Counting the bound states of the Gaussian shell of radius 2

In the continuum in three dimensions, H = −∇² + V(r) (ħ = 1, mass ½), with V(r) = −8e^(−(r − 2)²). For E = 0 and −3, limit the number N(ℓ) of levels below E with angular momentum ℓ, and the total Σ(2ℓ + 1)N(ℓ).

Limits and their constants are rounded outwards to the digits shown (lower ones down, upper ones up), before being turned into whole counts. The tables' limits and the percentages come from the printed numbers.

In t = ln r, N(ℓ) counts the levels of −d²/dt² − q below −λ², where λ = ℓ + ½ and q = r²(E − V). At E = 0, q = 8r²e^(−(r − 2)²), which peaks at r ≈ 2.4. As q ≤ 39.28 ≤ 6.5², only ℓ ≤ 5 can count (Hardy). Each nodal interval needs its own share of ∫q₊^p dt, where q₊ = max(q, 0) (Bargmann for p = 1, otherwise Glaser–Martin–Grosse–Thirring):
∫q₊ dt ≈ 28.366, times 1/2, gives N ≤ 14.19/λ
∫q₊² dt ≈ 762.02, times 3/16, gives N ≤ 142.9/λ³
∫q₊⁴ dt ≈ 818690, times 945/8192, gives N ≤ 94450/λ⁷
Solvable wells in t, with y ∝ r^b, give both limits. Morse's c + A(2y − y²) has ⌈(√A − √(λ² − c))/|b| − ½⌉ levels. Pöschl and Teller's c + Ay/(1 + y)² has ⌈(√(A + b²/4) − 2√(λ² − c))/b − ½⌉ levels. A negative count means none. Interval arithmetic proves:
(a) Aimed at ℓ = 4, y = (r/2.4)⁴ allows q ≥ −34.8 + 296y/(1 + y)², so N ≥ ⌈3.830 − √(λ² + 34.8)/2⌉.
(b) Aimed at ℓ = 0, y = (r/2.6)³ allows q ≥ −1.04 + 36(2y − y²), so N ≥ ⌈1.500 − √(λ² + 1.04)/3⌉.
(c) Aimed at ℓ = 4, y = (r/2.4)⁶ allows q ≤ 9.58 + 120y/(1 + y)², so N ≤ ⌈1.393 − √(λ² − 9.58)/3⌉ for λ² > 9.58.
(d) Aimed at ℓ = 0, y = (r/2.4)⁴ allows q ≤ 0.01 + 160y/(1 + y)², so N ≤ ⌈2.702 − √(λ² − 0.01)/2⌉.
The table has the three integral limits that depend on λ, which are to be rounded down, and the lettered ones, which are to be rounded up. Then come the range that all the limits prove, and the true N from a validated node count.
ℓ | p=1 | p=2 | p=4 | (a) | (b) | (c) | (d) | proved | N
0 | 28.4 | 1150 | 12100000 | 0.86 | 1.12 | none | 2.46 | 2–3 | 2
1 | 9.46 | 42.4 | 5530 | 0.78 | 0.89 | none | 1.96 | 1–2 | 2
2 | 5.68 | 9.15 | 155 | 0.62 | 0.60 | none | 1.46 | 1–2 | 1
3 | 4.06 | 3.34 | 14.7 | 0.40 | 0.28 | 0.85 | 0.96 | 1 | 1
4 | 3.16 | 1.57 | 2.53 | 0.12 | −0.04 | 0.31 | 0.46 | 1 | 1
5 | 2.58 | 0.86 | 0.63 | −0.21 | −0.37 | −0.12 | −0.04 | 0 | 0
The total, 29, is bracketed by 2 + 3 + 5 + 7 + 9 = 26 and 3 + 6 + 10 + 7 + 9 = 35. For ℓ ≤ 5, Bargmann alone allows 157, and all the integrals 110. Numerically, as λ rises from ½, N drops at λ ≈ 2.3276 and 5.0613. These have Σλ ≈ 7.3889 and Σλ³ ≈ 142.264, which are 52% and 99.6% of their Lieb–Thirring limits, 14.19 and 142.9.

At E = −3, q = 8r²e^(−(r − 2)²) − 3r², which peaks at r ≈ 2.3 and vanishes at 1.01 and 2.99. As q ≤ 22.87 ≤ 5.5², only ℓ ≤ 4 can count. The integrals are about 11.899, 198.66 and 74405, so N ≤ 5.950/λ, 37.25/λ³ and 8584/λ⁷.
(a) Aimed at ℓ = 0, y = (r/2.3)^(5/2) allows q ≥ −10.95 + 32(2y − y²), so N ≥ ⌈1.762 − 2√(λ² + 10.95)/5⌉.
(b) Aimed at ℓ = 3, y = (r/2.2)⁶ allows q ≤ 0.49 + 92y/(1 + y)², so N ≤ ⌈1.175 − √(λ² − 0.49)/3⌉ for λ² > 0.49.
(c) Aimed at ℓ = 0, y = (r/2.1)⁸ allows q ≤ 0.12 + 152y/(1 + y)², so N ≤ ⌈1.121 − √(λ² − 0.12)/4⌉.
ℓ | p=1 | p=2 | p=4 | (a) | (b) | (c) | proved | N
0 | 11.9 | 298 | 1100000 | 0.42 | none | 1.04 | 1–2 | 1
1 | 3.97 | 11.1 | 503 | 0.30 | 0.74 | 0.76 | 1 | 1
2 | 2.38 | 2.39 | 14.1 | 0.10 | 0.38 | 0.51 | 1 | 1
3 | 1.70 | 0.87 | 1.34 | −0.17 | 0.04 | 0.26 | 0 | 0
4 | 1.33 | 0.41 | 0.23 | −0.48 | −0.30 | −0.0006 | 0 | 0
The total, 9, is bracketed by 1 + 3 + 5 = 9 and 2 + 3 + 5 = 10.